Bounds on the spread of a 1a″ hole in nitrosyl fluoride

Nitrosyl fluoride, FNO, lies in the yz plane, with z pointing from N to O and F on the +y side. It has F–N = 1.48 Å, N–O = 1.14 Å and ∠FNO = 111°. Ĥ is the Coulomb Hamiltonian of 8 electrons (16 more are frozen) in 8 orbitals: 1a″² 9a′² 2a″² 10a′² of Hartree–Fock (RHF) in cc-pVDZ, and the span of their 4 most occupied MP2 natural virtuals. Its rounded integrals define a finite-basis problem, not the continuum one. Energies are in eV, with totals counted from E(RHF) = −228.634 Eh. The Fock levels are 1a″ −20.07, 9a′ −16.99 (85% on F), 2a″ −16.73 (74% on F), 10a′ −13.83 (39% on O), 3a″ 4.47 (57% on N), 11a′ 10.66 (58% on N), 12a′ 35.02 and 4a″ 38.57. Percentages are uncertified weights of orbitals on atoms and, below, of vectors in excitations i → a of the RHF determinant (only the largest are listed).

ψ is the lowest of 900 ¹A′ states (in Cs). An electron is suddenly removed from 1a″. Bound the probability F(t) that the ion is left less than t above ψ, from k Lanczos steps on the normalized hole state. Their diagonal and off-diagonal elements a_k and b_k are fixed by its first 2k energy moments (ψ comes from an untimed, verified diagonalization). Bounds are rounded outwards. Widths are taken from the printed bounds; other table entries, intermediate steps and diagnostics use unrounded values.

The 1a″ spin orbital has occupation 0.9744, and its hole spreads over 1176 ²A″ states with mean a₁ = 20.900, against Koopmans' 20.07. The variance, b₁² = 6.509², is 36% 2a″ 10a′ → 11a′, 19% 9a′ 2a″ → 12a′ and 13% 2a″² → 3a″. By Cantelli, F(13) ≤ 6.509²/(6.509² + 7.900²) ≈ 0.405 and F(37) ≥ 16.100²/(6.509² + 16.100²) ≈ 0.859.

With a₂ = 52.290 and b₂ = 23.323, the orthonormal polynomials at t = 25 are p₁ = 4.100/6.509 = 0.6299 and p₂ = (−27.290×0.6299 − 6.509)/23.323 = −1.0161. So a line at 25 can hold at most 1/(1 + 0.6299² + 1.0161²) ≈ 0.412. It does so when the Lanczos matrix is extended to 3×3 with the diagonal element 25 − 23.323×0.6299/(−1.0161) ≈ 39.5, which gives the rounded weights 0.5775 at 17, 0.4117 at 25 and 0.0109 at 70.6. By the Chebyshev–Markov–Stieltjes inequalities, its weight below t, without and with that line, encloses the true one: F(25) is in [0.577, 0.990]. No gap is needed.

The chain goes on with (a, b) = (70.9, 36.7), (93.5, 40.4), …, and 32 steps take 62 ms. The table bounds F(t), and its last row the most that any cell of a fine partition of the energy axis can hold:
t | k = 1 | k = 2 | k = 4 | k = 8 | k = 16 | k = 32
13 | [0, 0.405] | [0, 0.179] | [0, 0.065] | [0, 0.025] | [0, 0.001] | [0, 0.001]
17 | [0, 0.736] | [0, 0.571] | [0, 0.445] | [0, 0.388] | [0.065, 0.086] | [0.068, 0.069]
19 | [0, 0.922] | [0, 0.906] | [0, 0.897] | [0.046, 0.820] | [0.067, 0.738] | [0.068, 0.086]
21 | [0, 1] | [0.066, 0.984] | [0.259, 0.953] | [0.357, 0.928] | [0.736, 0.838] | [0.787, 0.790]
23 | [0.094, 1] | [0.351, 0.988] | [0.545, 0.966] | [0.659, 0.941] | [0.782, 0.906] | [0.788, 0.834]
25 | [0.283, 1] | [0.577, 0.990] | [0.688, 0.976] | [0.785, 0.950] | [0.857, 0.928] | [0.913, 0.919]
29 | [0.607, 1] | [0.786, 0.992] | [0.813, 0.987] | [0.869, 0.970] | [0.913, 0.935] | [0.917, 0.927]
37 | [0.859, 1] | [0.903, 0.997] | [0.916, 0.994] | [0.943, 0.989] | [0.968, 0.987] | [0.978, 0.986]
any one line | ≤ 1 | ≤ 0.98 | ≤ 0.92 | ≤ 0.80 | ≤ 0.74 | ≤ 0.73

Diagonalization (uncertified) finds the main lines 0.068 at 14.45 (79% 2a″ hole), 0.72 at 19.07 (67% 1a″ hole), 0.11 at 23.36 (23% 2a″² → 3a″) and 0.034 at 34.28 (21% 2a″ 10a′ → 11a′). The widest interval left, at t = 23, is 0.36 eV from the line at 23.36. By k = 32, at least 27% of the 1a″ hole is provably outside its strongest line.

For each hole, the same bounds on F at a window's two ends bound the weight in it:
hole | occupation | a₁ | b₁ | k | heaviest Ritz line | window | weight in it
1a″ | 0.974 | 20.90 | 6.51 | 32 | 0.720 at 19.07 | 17 to 21 | [0.719, 0.722]
9a′ | 0.993 | 17.46 | 9.45 | 32 | 0.849 at 15.11 | 13 to 17 | [0.918, 0.919]
2a″ | 0.977 | 17.53 | 9.80 | 32 | 0.834 at 14.45 | 12 to 16 | [0.833, 0.834]
10a′ | 0.981 | 14.59 | 4.28 | 32 | 0.910 at 14.06 | 12 to 16 | [0.986, 0.987]